A particle on a graph of seven sites and nine bonds with one lead

A particle hops with amplitude −1 along the bonds 1–2, 1–3, 2–4, 3–5, 3–6, 4–7, 5–6, 5–7, 6–7, and along semi-infinite chains: one at site 6. The graph's sites have energies ε, and the chains' sites 0. Is the bottom of the spectrum, E₀, a bound state below the band edge −2?
  (a) ε = (2, 2, 2, 0, 0, 2, 2)
  (b) ε = (1, 1, 1, 0, 1, 2, 0)
  (c) ε = (0, −1, 0, 0, −1, 0, 1)
  (d) ε = (1, 1, 1, 3, 2, 1, 1)

Bounds are rounded outwards (lower ones down, upper ones up). Percentages come from the rounded numbers as printed.

(a) No hopping is positive, so for any positive ψ, H minus the ratios Hψ/ψ is a sum of squares. The least ratio is therefore a lower bound, even if ψ is not normalizable. Let ψ change by a factor x with each step out along a chain, where the ratio is then −x − 1/x. With x = 1 and ψ = (1, 1, 2, 2, 4, 3, 3), Hψ on the graph is
  2 − 1 − 2 = −1, 2 − 1 − 2 = −1, 4 − 1 − 4 − 3 = −4, −1 − 3 = −4, −2 − 3 − 3 = −8, 6 − 2 − 4 − 3 − 3 = −6, 6 − 2 − 4 − 3 = −3
The least ratio is −2 there and −2 outside, so E₀ ≥ −2. So nothing binds below the band. Long waves on a chain approach −2, so E₀ = −2.

(b) With x = 3/4 and ψ = (7, 8, 13, 15, 17, 16, 23), Hψ is
  7 − 8 − 13 = −14, 8 − 7 − 15 = −14, 13 − 7 − 17 − 16 = −27, −8 − 23 = −31, 17 − 13 − 16 − 23 = −35, 32 − 13 − 17 − 23 − 12 = −33, −15 − 17 − 16 = −48
The least ratio is −48/23 there and −25/12 outside, so E₀ ≥ −48/23 ≥ −2.0870.

For an upper bound, take x = 3/4 and ψ = (2, 2, 4, 4, 5, 5, 7). A chain at site i has the amplitudes ψᵢx, ψᵢx², …, which add ψᵢ²x²/(1 − x²) to the squared norm and −2ψᵢ²x/(1 − x²) to the energy. Over the chains Σψᵢ² = 25, so ⟨H⟩ = [−2(4 + 8 + 8 + 20 + 20 + 28 + 25 + 35 + 35) + 4 + 4 + 16 + 25 + 50 − 25·(24/7)]/[139 + 25·(9/7)] = −2469/1198 ≤ −2.0609. As that is below −2, the particle binds.

Hence −2.0870 ≤ E₀ ≤ −2.0609, a gap of 43% of the trial state's binding energy (2.0609 − 2 = 0.0609). Numerically (uncertified) E₀ ≈ −2.0640, so the lower bound has 88% of the slack.

(c) With x = 2/5 and ψ = (9, 8, 18, 7, 25, 21, 13), Hψ is
  −8 − 18 = −26, −8 − 9 − 7 = −24, −9 − 25 − 21 = −55, −8 − 13 = −21, −25 − 18 − 21 − 13 = −77, −18 − 25 − 13 − 42/5 = −322/5, 13 − 7 − 25 − 21 = −40
The least ratio is −77/25 there and −29/10 outside, so E₀ ≥ −3.08.

For an upper bound, take x = 3/8 and ψ = (2, 2, 5, 2, 7, 6, 4). Over the chains Σψᵢ² = 36, so ⟨H⟩ = [−2(4 + 10 + 4 + 35 + 30 + 8 + 42 + 28 + 24) − 4 − 49 + 16 − 36·(48/55)]/[138 + 36·(9/55)] ≤ −3.0468. As that is below −2, the particle binds.

Hence −3.08 ≤ E₀ ≤ −3.0468, a gap of 3.2% of the trial state's binding energy (3.0468 − 2 = 1.0468). Numerically E₀ ≈ −3.0521, so the lower bound has 84% of the slack.

(d) With x = 1 and ψ = (1, 1, 2, 1, 2, 3, 2), Hψ is
  1 − 1 − 2 = −2, 1 − 1 − 1 = −1, 2 − 1 − 2 − 3 = −4, 3 − 1 − 2 = 0, 4 − 2 − 3 − 2 = −3, 3 − 2 − 2 − 2 − 3 = −6, 2 − 1 − 2 − 3 = −4
The least ratio is −2 there and −2 outside, so E₀ ≥ −2. So nothing binds below the band. Long waves on a chain approach −2, so E₀ = −2.